Bazley's bounds for two particles on a sphere around a magnetic monopole, with Lorentzian repulsion

Two charged particles on a sphere that is pierced evenly by five flux quanta have H = ½(π₁² + π₂²) + V, with V = 3/(0.25 + r²) along the chord r, for unit radius. The π are kinetic momenta, every Landau level is kept, and there is no Zeeman term. E is the lowest level with total angular momentum 0, whose states are spatially antisymmetric.

Bounds are rounded outwards (lower ones down, upper ones up). Gaps come from the printed numbers.

Write the state as f(r) times the free state in the lowest Landau level. On f, H = 5/2 + K + V, and means ⟨…⟩ have the weight r¹¹ on [0, 2]. Here Krᵏ = ¼k(k + 12) rᵏ − k(k + 10) rᵏ⁻², so Kr² = −24 + 7r² and Kr⁴ = −56r² + 16r⁴. ⟨Krᵏ⟩ = 0 gives ⟨r²⟩ = 24/7, ⟨r⁴⟩ = 12, ⟨r⁶⟩ = 128/3, ⟨r⁸⟩ = 768/5 and ⟨r¹⁰⟩ = 6144/11.

K has eigenfunctions f₀ = 1, f₁ = 1 − (7/24)r² and f₂ = 1 − (2/3)r² + (3/28)r⁴, at 0, 7 and 16, and ⟨f₁²⟩ = ⟨1 − (7/12)r² + (49/576)r⁴⟩ = 1 − 2 + 49/48 = 1/48 and ⟨f₂²⟩ = ⟨1 − (4/3)r² + (83/126)r⁴ − (1/7)r⁶ + (9/784)r⁸⟩ = 1 − 32/7 + 166/21 − 128/21 + 432/245 = 1/735. If P projects on the first n, Schwarz's inequality gives Bazley's V ≥ P(PV⁻¹P)⁻¹P. K plus this smaller operator is an n × n matrix with all other levels untouched, so its levels are lower bounds. V⁻¹ = (0.25 + r²)/3 needs
⟨f₀|0.25 + r²|f₀⟩ = ⟨1/4 + r²⟩ = 1/4 + 24/7 = 103/28
⟨f₀|0.25 + r²|f₁⟩ = ⟨1/4 + (89/96)r² − (7/24)r⁴⟩ = 1/4 + 89/28 − 7/2 = −1/14
⟨f₁|0.25 + r²|f₁⟩ = ⟨1/4 + (41/48)r² − (1295/2304)r⁴ + (49/576)r⁶⟩ = 1/4 + 41/14 − 1295/192 + 98/27 = 767/12096
⟨f₀|0.25 + r²|f₂⟩ = ⟨1/4 + (5/6)r² − (215/336)r⁴ + (3/28)r⁶⟩ = 1/4 + 20/7 − 215/28 + 32/7 = 0
⟨f₁|0.25 + r²|f₂⟩ = ⟨1/4 + (73/96)r² − (445/504)r⁴ + (2369/8064)r⁶ − (1/32)r⁸⟩ = 1/4 + 73/28 − 445/42 + 2369/189 − 24/5 = −1/270
⟨f₂|0.25 + r²|f₂⟩ = ⟨1/4 + (2/3)r² − (589/504)r⁴ + (157/252)r⁶ − (439/3136)r⁸ + (9/784)r¹⁰⟩ = 1091/291060.
Normalized, V⁻¹ ≈ [[1.226, −0.1650, 0], [−0.1650, 1.015, −0.2319], [0, −0.2319, 0.9184]], which is inverted before rounding.
n = 1 gives the level 3/(103/28) ≈ 0.816 < 7, so E − 5/2 ≥ 0.815.
For n = 2, inverting and adding K gives [[0.834, 0.136], [0.136, 8.008]], with lowest eigenvalue 4.421 − √(3.587² + 0.136²) ≈ 0.831 < 16, so E − 5/2 ≥ 0.831.
For n = 3, inverting and adding K gives [[0.8349, 0.1441, 0.0364], [0.1441, 8.0709, 0.2704], [0.0364, 0.2704, 17.1572]], with lowest eigenvalue 0.832 < 27, so E − 5/2 ≥ 0.831.

Rayleigh–Ritz in the same functions gives upper bounds. Here are the bounds on E − 5/2, with gaps relative to V's shift of this level, about 0.832.
n | lower | upper | gap
1 | 0.815 | 0.836 | 2.5%
2 | 0.83121 | 0.83215 | 0.11%
4 | 0.832059 | 0.832071 | 0.0014%
8 | 0.832070138 | 0.832070158 | 2.4×10⁻⁶%
16 | 0.83207015705 | 0.83207015706 | 1.2×10⁻⁹%
Altogether 3.33207015705 ≤ E ≤ 3.33207015706.